A lower bound worked in full for H₂NCO with N–H1 at 1.2 Å, (3e, 3o)

The model geometry is planar Cs, with these bond lengths in Å: C–O 1.19; C–N 1.34; N–H1 1.01; N–H2 1.01. Angles: O–C–N 130°, H1–N–C 120°, H2–N–C 121°. Dihedral: H1–N–C–O 180°. From there N–H1 is set to 1.2 Å, the pieces moving rigidly. H is the Coulomb Hamiltonian of 3 electrons in the 3 natural orbitals of a ²A′ CASSCF/cc-pVDZ solution, with 10 inner orbitals (8 a′, 2 a″) kept full.

Orbitals (Cs labels; main atomic weights):
1 (a′): σ(N–H1); N 2p 49%, H1 1s 38%
2 (a′): in-plane π*(C–O); C 2p 48%, C 2s 22%
3 (a′): σ*(N–H1); H1 1s 59%, N 2p 27%

With E_pq = Σ_σ a†_pσ a_qσ, and leaving out the constant energy of the nuclei and inner orbitals, H = Σ h_pq E_pq + ½ Σ (pq|rs)(E_pq E_rs − δ_qr E_ps). The integrals below, rounded to whole millihartrees (mEh), define this finite model, whose lower bounds say nothing about the continuum. Those not related to them by permutation symmetry are zero.
h₁₁ = −1665, h₂₂ = −941, h₃₃ = −940, h₁₂ = 17, h₁₃ = −99, h₂₃ = 8
(11|11) = 676, (22|22) = 536, (33|33) = 718, (11|22) = 279, (11|33) = 670, (22|33) = 269
(12|12) = 4, (13|13) = 189, (23|23) = 3
(11|12) = −22, (11|13) = 51, (11|23) = −3, (12|13) = 1, (12|22) = 4, (12|23) = 3, (12|33) = −22, (13|22) = 45, (13|23) = −9, (13|33) = 24, (22|23) = −6, (23|33) = −1

Enclose its lowest doublet energy E by a trial state and a certificate short enough to check.

Energy bounds are rounded outwards (lower ones down, upper ones up), and floors on eigenvalues and the certificate's constant are rounded down. Gaps come from the printed energies.

The determinant Φ with occupations |210⟩ has E₀ = 2h₁₁ + h₂₂ + (11|11) + 2(11|22) − (12|12) = −3041. These orthogonal functions have its spin:
E₃₁²Φ/2, with coupling to Φ (13|13) = 189, lies −2h₁₁ + 2h₃₃ − (11|11) + (33|33) − 2(11|22) + 2(22|33) + (12|12) − (23|23) = 1473 above it
On Φ and these, H − E₀ has the lower triangle [0; 189, 1473]. The coefficients 1, −0.13 give E ≤ −3041 − 24.2463/1.0169 ≤ −3064.84. Full CI, which is numerically exact, gives E ≤ −3064.988, so the correlation energy E₀ − E is 23.988 mEh.

On 3 electrons, H is a sum over pairs of K = (h + h′)/2 + v, where h and h′ act on the pair's two electrons and v is their repulsion. A doublet has on average 1.5 singlet and 1.5 triplet pairs. Each costs at least K's lowest eigenvalue for its spin (the D condition). The normalized pair 11 has 2×(−1665)/2 + 676 = −989.0, and 12 has (−1665 − 941)/2 + 279 ± 4. Here are K's blocks, as rounded lower triangles, each with a floor on its eigenvalues that was proved by exact elimination.
Singlet 11, 12, 13, 22, 23, 33: [−989.0; −19.1, −1020.0; 2.1, 2.0, −443.5; 4.0, 17.7, 4.2, −405.0; 1.4, −1.5, −22.5, −2.8, −668.5; 189.0, −12.7, −36.1, 3.0, 4.2, −222.0] ≥ −1044.1
Triplet 12, 13, 23: [−1028.0; 0, −821.5; 7.5, −4.5, −674.5] ≥ −1028.2
So E ≥ −1.5×1044.1 − 1.5×1028.2 ≥ −3108.5, a gap of 181% of the correlation energy.

Holes give the Q condition. The full shell has the Fock elements F₁₁ = −1665 + 676 + 2×279 − 4 + 2×670 − 189 = 716, F₂₂ = −941 + 536 + 2×279 − 4 + 2×269 − 3 = 684, F₃₃ = −940 + 718 + 2×670 − 189 + 2×269 − 3 = 1464, F₁₂ = −36, F₁₃ = 63 and F₂₃ = −6, and the energy tr(h + F) = −682. Its 3 holes have −F for h and the same repulsion, and form 1.5 singlet and 1.5 triplet pairs.
Singlet 11, 12, 13, 22, 23, 33: [−40.0; −5.7, −417.0; 27.6, 1.0, −231.0; 4.0, 31.1, 4.2, −148.0; 1.4, 16.5, −13.0, −4.2, −802.0; 189.0, −12.7, −10.6, 3.0, 2.8, −746.0] ≥ −803.8
Triplet 12, 13, 23: [−425.0; −1.0, −609.0; −10.5, 5.0, −808.0] ≥ −808.5
So E ≥ −682 − 1.5×803.8 − 1.5×808.5 ≥ −3100.5, a gap of 148%.

Subtracting squares first does better. Let γ_pq = ⟨E_pq⟩ and Γ_pq,rs = Σ_στ ⟨a†_pσ a†_qτ a_sτ a_rσ⟩ = Γ_qp,sr = Γ_rs,pq in a real state, so that ⟨H⟩ = Σ h_pq γ_pq + ½ Σ (pr|qs) Γ_pq,rs. ‖B‖² is ⟨B†B⟩ summed over any spin components, P†_pq = a†_p↑a†_q↓ + a†_q↑a†_p↓ (one term if p = q), and σ_pq = a†_p σ a_q with Pauli's matrices.
s₁ = ‖σ₁₃ − 0.13σ₃₁ − 0.01σ₂₂‖² = 0.0507γ₁₁ + 0.0003γ₂₂ + 3γ₃₃ − 2.0338Γ₁₃,₁₃ − 1.0169Γ₁₃,₃₁ − 0.0003Γ₂₂,₂₂ + 0.78Γ₁₁,₃₃ + 0.0348Γ₁₂,₂₃ + 0.0174Γ₁₂,₃₂
s₂ = ‖P†₁₁ + 0.13P†₃₃ − 0.09P†₁₂‖² = 1.0331 − 1.0081γ₁₁ − 0.0081γ₂₂ − 0.0169γ₃₃ + 0.18γ₁₂ + 0.5Γ₁₁,₁₁ + 0.0081Γ₁₂,₁₂ + 0.0081Γ₁₂,₂₁ + 0.00845Γ₃₃,₃₃ − 0.18Γ₁₁,₁₂ + 0.13Γ₁₁,₃₃ − 0.0234Γ₁₂,₃₃
s₃ = ‖P†₁₃ + 0.05P†₁₁‖² = 2.0025 − 1.0025γ₁₁ − γ₃₃ − 0.1γ₁₃ + 0.00125Γ₁₁,₁₁ + Γ₁₃,₁₃ + Γ₁₃,₃₁ + 0.1Γ₁₁,₁₃

In ⟨H⟩ − 139s₁ − 286.2s₂ − 232.6s₃, these coefficients change:
constant: −1.0331×286.2 − 2.0025×232.6 ≥ −761.46
γ₁₁: −1665 − 0.0507×139 + 1.0081×286.2 + 1.0025×232.6 ≈ −1150.35
γ₂₂: −941 − 0.0003×139 + 0.0081×286.2 ≈ −938.72
γ₃₃: −940 − 3×139 + 0.0169×286.2 + 232.6 ≈ −1119.56
γ₁₂: 34 − 0.18×286.2 ≈ −17.52
γ₁₃: −198 + 0.1×232.6 = −174.74
Γ₁₁,₁₁: 338 − 0.5×286.2 − 0.00125×232.6 ≈ 194.61
Γ₁₂,₁₂: 279 − 0.0081×286.2 ≈ 276.68
Γ₁₂,₂₁: 4 − 0.0081×286.2 ≈ 1.68
Γ₁₃,₁₃: 670 + 2.0338×139 − 232.6 ≈ 720.1
Γ₁₃,₃₁: 189 + 1.0169×139 − 232.6 ≈ 97.75
Γ₂₂,₂₂: 268 + 0.0003×139 ≈ 268.04
Γ₃₃,₃₃: 359 − 0.00845×286.2 ≈ 356.58
Γ₁₁,₁₂: −44 + 0.18×286.2 ≈ 7.52
Γ₁₁,₁₃: 102 − 0.1×232.6 = 78.74
Γ₁₁,₃₃: 189 − 0.78×139 − 0.13×286.2 ≈ 43.37
Γ₁₂,₂₃: 6 − 0.0348×139 ≈ 1.16
Γ₁₂,₃₂: 90 − 0.0174×139 ≈ 87.58
Γ₁₂,₃₃: −18 + 0.0234×286.2 ≈ −11.3
Sharing each, unrounded, among its equal moments gives new integrals, and a new K.
Singlet 11, 12, 13, 22, 23, 33: [−761.13; −0.88, −766.17; −6.10, 2.00, −317.11; 4.00, −0.54, 4.24, −402.64; 1.41, 0.69, −35.38, −2.83, −757.14; 43.37, −7.99, −27.84, 3.00, 4.24, −406.40] ≥ −766.49
Triplet 12, 13, 23: [−769.54; 0, −512.61; 0.48, −17.38, −763.14] ≥ −769.59
So E ≥ −761.46 − 1.5×766.49 − 1.5×769.59 = −3065.58, a gap of 2.5%, and with the short trial state −3065.58 ≤ E ≤ −3064.84.

What each square buys, with the weights optimized afresh each time:
square | E ≥ with those up to it | E ≥ with all but it
s₁ | −3102.0 | −3075.4
s₂ | −3086.3 | −3102.0
s₃ | −3065.6 | −3086.3

A semidefinite program over all squares of aa, a†a† and a†a (DQG) certifies −3065.009 (a gap of 0.088%, in 0.02 s). Adding T1 and T2′, the sums of two squares of cubic operators whose three-electron terms cancel, gives −3064.989 (exact but for rounding).